Is there a gap in a qubit chain with the moves 0001 ↔ 1000 and 0010 ↔ 0100?

Each site of an infinite chain has the states |0⟩, |1⟩, and H = Σhᵢ, where hᵢ acts on 4 consecutive sites as P₁ + P₂ + P₃, with orthogonal projectors on
P₁: 3|0001⟩ − |1000⟩
P₂: 3|0010⟩ − |0100⟩
P₃: |1110⟩
Bound Δ, the infimum of the positive spectrum over all finite defects and domain walls between zero-energy states.

All bounds are rounded outwards (lower ones down, upper ones up). The percentage width comes from the printed bounds, as does the percentage after “at least”, which is rounded down.

The moves conserve the count N(1). Up to period 3, the repeating patterns on which no term acts are 0, 1, 01 and 011.

Upper bounds. H maps a finite defect in such patterns only to other shapes and positions of it, and any positive level among these is at least Δ (z is the Bloch phase per step, tried at ±1). A search of hundreds of defects for low levels gave these examples:
- …111 000 111… only hops, in steps of 1. On it 10H = 20 − 3z − 3z⁻¹. At z = 1 this is 7/5.
- …000 1 000… only hops, in steps of 1. On it 10H = 20 − 3z − 3z⁻¹ − 3z³ − 3z⁻³. At z = 1 this is 4/5.
- …1010 0101… only hops, in steps of 2. On it 10H = 10 − 3z − 3z⁻¹. At z = 1 this is 2/5.
- …110110 000… reaches more than 1000 shapes. Keeping 3, 10, 40, 200, 1000 of them, always adding the narrowest neighbour (widths up to 4, 6, 7, 9, 11), and minimizing ⟨H²⟩/⟨H⟩, which ignores zero modes, gives Δ ≤ 0.181, 0.0938, 0.0732, 0.0452, 0.0290.

On 5 sites, h₁+h₂ splits the strings on which it acts into connected classes:
00001 00010 00100 01000 10000: [[9,0,0,−3,0], [0,18,−3,0,−3], [0,−3,10,−3,0], [−3,0,−3,2,0], [0,−3,0,0,1]]/10, characteristic polynomial x(10000x⁴ − 40000x³ + 50900x² − 21800x + 981), eigenvalues 0, 0.0508, 0.905, 1.09, 1.95
00011 10001 11000: [[9,−3,0], [−3,10,−3], [0,−3,1]]/10, eigenvalues 0, 7/10, 13/10
00101 01001 (and 1 more with this spectrum): [[9,−3], [−3,1]]/10, eigenvalues 0, 1
01110 (and 3 more with this spectrum): 1

On 7 sites, h₁+h₂+h₃+h₄ has these classes:
0000001 0000010 0000100 0001000 0010000 0100000 1000000: [[9,0,0,−3,0,0,0], [0,18,−3,0,−3,0,0], [0,−3,19,−3,0,−3,0], [−3,0,−3,20,−3,0,−3], [0,−3,0,−3,11,−3,0], [0,0,−3,0,−3,2,0], [0,0,0,−3,0,0,1]]/10, eigenvalues 0.0226, 0.0693, 0.810, 1.03, …
the 21 strings connected to 0000011: eigenvalues 0.00345, 0.0232, 0.0469, 0.0574, …
the 19 strings connected to 0000111: eigenvalues 0.000705, 0.00856, 0.465, 0.621, …
0001111 1000111 1100011 1110001 1111000: [[9,−3,0,0,0], [−3,10,−3,0,0], [0,−3,10,−3,0], [0,0,−3,20,−3], [0,0,0,−3,11]]/10, eigenvalues 0.531, 0.885, 1.04, 1.38, …
0010101 0100101 0101001 (and 1 more with this spectrum): [[9,−3,0], [−3,10,−3], [0,−3,1]]/10, eigenvalues 0, 7/10, 13/10
0010110 0100110 (and 4 more with this spectrum): [[9,−3], [−3,1]]/10, eigenvalues 0, 1
0011100 (and 24 more with this spectrum): 1
1110010 1110100: [[19,−3], [−3,11]]/10, eigenvalues 1, 2

Lower bounds. Let εₘ be the least nonzero level of m consecutive terms with open ends. Terms more than 3 apart commute, so their products are ≥ 0, and ‖h‖ ≤ 1. Squaring the block and adding its translates, as Knabe did, then gives Δ ≥ (mεₘ − 3²)/(m − 3), which no length below makes positive. More flexibly, a semidefinite program makes Σᵢⱼhᵢhⱼ/(m − |i − j|) − γΣhᵢ/m + Y⊗1 − 1⊗Y ≥ 0 on the block, where Y acts on the excited states of m − 1 terms, within each class of strings that they connect. Over all translates Y cancels and only distant products are missing, so H² ≥ γH and Δ ≥ γ.
m | largest matrix | εₘ ≥ | in the class of | unknowns in Y | γ | seconds
4 | 21 | 0.000704 | 0000111 | 103 | fails (≈ −0.89) | 0.05
5 | 48 | 0.000982 | 00001111 | 503 | 0.00282 | 0.3
6 | 90 | 0.000993 | 000001111 | 2162 | 0.0206 | 3
7 | 194 | 0.000995 | 0000011111 | – | not run | 0.07

What mattered at m = 5. Each version of that inequality is limited by a worst block state (uncertified), whose products at distance 0, 1, … add up to about the best γ, in units of its energy. With Y = 0 it has <1, 48, 2, <1, 50% of its energy on successive terms, whereas Y forces equal shares.
version | % of its energy in the leading parts of h | products by distance | γ
Y = 0 | P₁: 52, P₂: 48 | 1.000, 0.047, −0.103, −2.305, ≈0 | none
no products beyond distance 3 | P₁: 51, P₂: 49 | 1.000, −0.558, −0.110, −0.677 | none
full | P₁: 61, P₂: 39, the rest: <1 | 1.0000, −0.6196, −0.0612, −0.5234, 0.2071 | 0.00282

So 0.0206 ≤ Δ ≤ 0.0290, a width of 29% of the upper bound. The level ε₇ ≤ 0.000996, with <1, 1, 1, 25, 46, 26, 1% of its energy on successive terms, lies at least 95% below Δ: the ends put it inside the bulk gap.